The magnetization curve of the spin-½ Heisenberg zigzag ladder with unequal legs

Each cell n ∈ ℤ has spins aₙ and bₙ of length ½ (ħ = 1), and

H = H₀ − h Sᶻ_total, with H₀ = Σₙ [−aₙ·bₙ − bₙ·aₙ₊₁ + 1.5 aₙ·aₙ₊₁ + 2 bₙ·bₙ₊₁].

Bound M, the ground state's Sᶻ per cell, for h ≥ 0.

Bounds on energies, M and h are rounded outwards (lower ones down, upper ones up). Widths come from the printed bounds.

Let e(h) be the ground-state energy per cell. At h = 2.25, the translates of

K = −a₂·b₂ − b₂·a₃ + 1.5 a₂·a₃ + b₁·b₂ + b₂·b₃ − 1.125 aᶻ₂ − 1.125 aᶻ₃ − (5/12) bᶻ₁ − (17/12) bᶻ₂ − (5/12) bᶻ₃

add up to H. The lowest sectors of K begin at −2.197 for total Sᶻ = −½ (10 states), −7/3 for ½ (10), −2.277 for 3/2 (5) and −1.875 for 5/2 (1). So e(2.25) ≥ −7/3.

Below, L ≤ e comes in the same way from clusters of up to eleven spins, with optimized weights. These are separate certificates, which are not printed, and L(2.25) = −2.097 improves on the bound from K. A matrix-product state with ⟨H₀⟩ ≤ ε and magnetization m (both rounded safely) gives e ≤ U = ε − hm, rounded up. Reversing all spins shows that M ≥ 0 for h > 0. A ground state at h is a trial state at h′, so (h′ − h)M ≤ U(h) − L(h′), and the best h′ on each side gives the last column. A cluster certificate proves M = 1 for h > 3.001.

h | ε | m | U | L | proved M
0 | −1.567 | 0 | −1.567 | −1.652 | within ±0.17
0.25 | −1.562 | 0.0409 | −1.5722 | −1.655 | 0 to 0.21
0.5 | −1.5463 | 0.0828 | −1.5877 | −1.668 | 0 to 0.25
0.75 | −1.5189 | 0.1265 | −1.6137 | −1.693 | 0 to 0.29
1 | −1.4784 | 0.1728 | −1.6512 | −1.731 | 0 to 0.34
1.25 | −1.4219 | 0.2229 | −1.7005 | −1.776 | 0.04 to 0.39
1.5 | −1.3455 | 0.2784 | −1.7631 | −1.829 | 0.09 to 0.45
1.75 | −1.2424 | 0.3417 | −1.8403 | −1.9 | 0.14 to 0.52
2 | −1.0999 | 0.4175 | −1.9349 | −1.992 | 0.21 to 0.59
2.25 | −0.8867 | 0.5175 | −2.051 | −2.097 | 0.30 to 0.71
2.5 | −0.4125 | 0.715 | −2.2 | −2.227 | 0.41 to 0.86
2.75 | −0.0873 | 0.8417 | −2.4019 | −2.417 | 0.69 to 0.90
3 | 0.37501 | 1 | −2.62499 | −2.62501 | 0.83 to 1
3.25 | 0.375 | 1 | −2.875 | −2.875 | 1

The trial magnetization rises at every step of this grid until it saturates.

At h = 1.5, the rows 0.5 and 2.25 give (−1.668 + 1.7631)/1 ≤ M ≤ (−1.7631 + 2.097)/0.75. That interval depends on the cluster (a run of sites in the order a₁, b₁, a₂, …) as follows.

best of up to three clusters of each length, by the sum of both L | L(0.5) | L(2.25) | M(1.5) | width, as a part of saturation | time
a₁…b₂ | −2.62501 | −2.62501 | 0 to 1 | 100% | 0.04 s
b₁…b₃ | −2.135 | −7/3 | 0 to 0.77 | 77% | 0.08 s
a₁…b₃ | −1.797 | −2.279 | 0 to 0.69 | 69% | 0.1 s
b₁…b₄ | −1.776 | −2.176 | 0 to 0.56 | 56% | 0.2 s
a₁…b₄ | −1.763 | −2.15 | 0.0001 to 0.52 | 52% | 0.7 s
b₁…b₅ | −1.708 | −2.124 | 0.05 to 0.49 | 44% | 1 s
a₁…b₅ | −1.679 | −2.105 | 0.08 to 0.46 | 38% | 3 s
first table (up to 11 spins) | −1.668 | −2.097 | 0.09 to 0.45 | 36% | 3 s

The rounded table can't prove an exactly flat plateau, but it limits how wide one can be. A state of magnetization M has ⟨H₀⟩ ≥ L + hM for every row of the first table. To be a ground state it must lie at or below every trial energy, which is possible only between the fields listed here for chosen values of M.

M | ⟨H₀⟩ ≥ | lowest h | highest h
0 | −1.652 | 0 | (−1.4784 + 1.652)/0.1728 ≤ 1.01
1/2 | −0.972 | (−0.972 + 1.2424)/(0.5 − 0.3417) ≥ 1.70 | (−0.0873 + 0.972)/(0.8417 − 0.5) ≤ 2.59